Temple and Schur bounds for Mn₅ as a centred tetrahedron

Sites 1, 2, 3, 5 are Mn³⁺ (s = 2); site 4 is Mn²⁺ (s = 5/2). H = Σ J Sᵢ·Sⱼ over 10 bonds (model values, cm⁻¹):
J = 10 on 1–5, 2–5, 3–5
J = 8 on 1–4
J = 6 on 1–3, 2–3, 2–4, 3–4
J = 5 on 4–5
J = 4 on 1–2
Bound E(S), the lowest energy of total spin S, and find the ground state's spin.

Bounds are rounded outwards (lower ones down, upper ones up), and the squared elements w and the terms of Schur's sum are rounded up. Errors and differences come from the printed numbers.

With S(…) summing spins, H is H₀ = 4 S₁·S₂ + 6 S(1,2)·S₃ + 10 S(1,2,3)·S₅ + 6 S(1,2,3,5)·S₄ plus V = 2 S₁·S₄ − S₄·S₅. If S(1,2), S(1,2,3) and S(1,2,3,5) have spins a, b and c, H₀ has Kambe's levels ε = −a(a+1) − 2 b(b+1) + 2 c(c+1) + 3 S(S+1) − 98.25. Piece by piece,
  2 S₁·S₄ ≥ −2×2×(5/2 + 1) = −14
  −S₄·S₅ ≥ −(5/2)×2 = −5
So V ≥ −14 − 5 = −19.

By Weyl, a sector's nth level is at least its nth ε − 19; ρ is this bound for n = 2. Its first Kambe state has ⟨H⟩ = η ≥ E, where each bond of V adds J × projection factors × the dot product of the groups it joins. V's squared elements w to other states follow from 6j symbols, and only nonzero ones are listed. Temple gives E ≥ η − Σw/(ρ − η) if η < ρ. The Schur complement gives E ≥ L if L < ρ and Σ w/(ε − 19 − L) ≤ η − L.

S = 1/2, 33 multiplets: (a, b, c) = (4, 5, 3) at ε = −152, (4, 4, 2) at −144, (3, 5, 3) at −144, (3, 4, 2) at −136, …
  η = −152 + 2×(11/20)×(−10) − 1×(−1/2)×(−10) = −168, and ρ = −163.
  To (4, 4, 2) at −144: w = 2²×7/24 < 1.167
  To (3, 5, 3) at −144: w = 2²×3/4 = 3
  To (3, 4, 2) at −136: w = 2²×11/24 < 1.834
  To (4, 4, 3) at −132: w = 2²×7/12 < 2.334
  To (3, 4, 3) at −124: w = 2²×11/12 < 3.667
  Temple: E ≥ −168 − 12.002/5 ≥ −170.401.
  Schur: L = −169.085 works, as 1.167/6.085 + 3/6.085 + 1.834/14.085 + 2.334/18.085 + 3.667/26.085 ≤ 0.1918 + 0.4931 + 0.1303 + 0.1291 + 0.1406 = 1.0849 ≤ 1.085.

S = 3/2, 60 multiplets: (a, b, c) = (4, 6, 4) at ε = −151, (4, 5, 3) at −143, (4, 4, 2) at −135, (3, 5, 3) at −135, …
  η = −151 + 2×(7/15)×(−25/2) − 1×(−2/5)×(−25/2) = −503/3, between −167.6667 and −167.6666, and ρ = −162.
  To (4, 5, 3) at −143: w = 2²×65/176 < 1.478
  To (3, 5, 3) at −135: w = 2²×195/176 < 4.432
  To (4, 5, 4) at −127: w = 2²×325/1584 < 0.8208
  To (3, 5, 4) at −119: w = 2²×325/528 < 2.463
  Temple: E ≥ −167.6667 − 9.1938/5.6666 ≥ −169.290.
  Schur: L = −168.328 works, as 1.478/6.328 + 4.432/14.328 + 0.8208/22.328 + 2.463/30.328 ≤ 0.2336 + 0.3094 + 0.0368 + 0.0813 = 0.6611 ≤ 0.6613.

Diagonalization certifies −168.60605 ≤ E(1/2) ≤ −168.60604. Errors from that upper end, relative to η − E ≈ −168 + 168.60604 = 0.60604, with Schur and Ritz keeping the lowest Kambe states exactly:
  Weyl: ≥ −171 (395%)
  Temple: ≥ −170.401 (296%)
  1 state: ≥ −169.085 (79%), ≤ −168 (100%)
  3 states: ≥ −168.711 (17%), ≤ −168.410 (32%)
  5 states: ≥ −168.639 (5.4%), ≤ −168.524 (14%)
  9 states: ≥ −168.6090 (0.49%), ≤ −168.5991 (1.1%)
  16 states: ≥ −168.60613 (0.015%), ≤ −168.60581 (0.038%)
Second-order perturbation theory, −168 − 1.167/8 − 3/8 − 1.834/16 − 2.334/20 − 3.667/28 ≈ −168.883, is too low by 46% of η − E.

For other spins Weyl gives E(5/2) ≥ −155 from (4, 6, 4), E(7/2) ≥ −134 from (4, 6, 4), E(9/2) ≥ −107 from (4, 6, 4), and no less for the rest. So S = 1/2 is lowest, by between −168.328 + 168.60604 = 0.27804 and −167.6666 + 168.60605 = 0.93945 cm⁻¹.